¹⁰Be in Elliott's model with pairing: Casimir bounds

¹⁰Be is modelled as two protons and four neutrons in the p shell, a finite basis of three oscillator orbitals, outside ⁴He. In MeV,
H = −0.2 Q·Q − 0.4 P,
where Q = Σ √(16π/5) r²Y₂ is Elliott's quadrupole operator within the shell (oscillator length 1), and P is isovector pairing, which has the eigenvalue 3 on one fully coherent L = S = 0 pair. Bound the ground-state energy E.

After allowing for any numerical error, bounds are rounded outwards (lower ones down, upper ones up). Gaps come from the printed numbers.

E is at least the sum of the terms' separate minima, which group theory bounds. Q·Q = 4C − 3L(L + 1) ≤ 4C, with the SU(3) Casimir C = λ² + μ² + λμ + 3λ + 3μ. The orbital symmetry is a Young diagram of 6 boxes, with at most four columns (for the four spin–isospin states), the first two holding at least 4. Its greatest C comes from giving its rows to orbitals (n_z, n_x, n_y) in an extreme order, with λ = Σ(n_z − n_x) and μ = Σ(n_x − n_y). For [4 2],
4·(1,0,0) + 2·(0,1,0) = (4, 2, 0), so (λ, μ) = (2, 2) and C = 24.
The five diagrams are:
diagram | quanta | (λ, μ) | C | −0.8 C
[4 2] | (4, 2, 0) | (2, 2) | 24 | −19.2
[4 1 1] | 4·(1,0,0) + (0,1,0) + (0,0,1) = (4, 1, 1) | (3, 0) | 18 | −14.4
[3 3] | 3·(1,0,0) + 3·(0,1,0) = (3, 3, 0) | (0, 3) | 18 | −14.4
[3 2 1] | 3·(1,0,0) + 2·(0,1,0) + (0,0,1) = (3, 2, 1) | (1, 1) | 9 | −7.2
[2 2 2] | 2·(1,0,0) + 2·(0,1,0) + 2·(0,0,1) = (2, 2, 2) | (0, 0) | 0 | 0

The SO(5) quasi-spin Casimir gives P = (6 − v)(12 − v)/8 + [t(t + 1) − T(T + 1)]/2, when v nucleons of isospin t are unpaired. For T ≥ 1, its greatest values are 8 at (v, t, T) = (0, 0, 1), 5 at (2, 1, 1), 3 at (0, 0, 3), 3 at (2, 1, 2) and 2 at (2, 0, 2). Together, E ≥ −19.2 − 0.4·8 = −22.4 MeV.

The density-matrix conditions DQG (⟨O†O⟩ ≥ 0 for O quadratic in the nucleon operators) and T1, T2 (⟨O†O + OO†⟩ ≥ 0 for cubic O), averaged over isospin with ⟨T²⟩ ≥ 2, treat the terms together. The caps Q·Q ≤ 96 and P ≤ 8 can be added to them. Gaps to the best upper bound are shares of the quadrupole energy's cap, 19.2 MeV, and the relaxations' means are uncertified.
method | bound | gap | ⟨Q·Q⟩ | ⟨P⟩ | time
separate minima | ≥ −22.40 | 1.4% | – | – | –
DQG | ≥ −26.01 | 20% | 114.00 | 8.00 | 30 ms
DQG, caps | ≥ −22.40 | 1.4% | 96.00 | 8.00 | 30 ms
DQG, T1, T2 | ≥ −22.32 | 0.99% | 96.00 | 7.78 | 70 ms
DQG, T1, T2, caps | ≥ −22.32 | 0.99% | 96.00 | 7.78 | 70 ms
Hartree–Fock | ≤ −15.99 | – | 72.00 | 4.00 | 50 ms
diagonalization | ≤ −22.13 | – | 95.84 | 7.42 | 8 ms

The DQG optimum exceeds Q·Q's cap by 18. Adding one cap alone raises its bound to −22.41 for Q·Q, and the other changes nothing to these digits. With T1 and T2, the caps add nothing to these digits. In the best trial state, the terms fall short of their caps by 0.2·(96 − 95.84) ≈ 0.03 MeV (Q·Q) and 0.4·(8 − 7.42) ≈ 0.23 MeV (P). In all, −22.32 ≤ E ≤ −22.13 MeV, with the lower bound from the row for DQG, T1 and T2, whose own certificate isn't printed. Any other diagram raises the separate minima by at least 4.8, and E is at most 0.27 above them, so the ground state has weight at least 1 − 0.27/4.8 ≥ 0.94 in [4 2].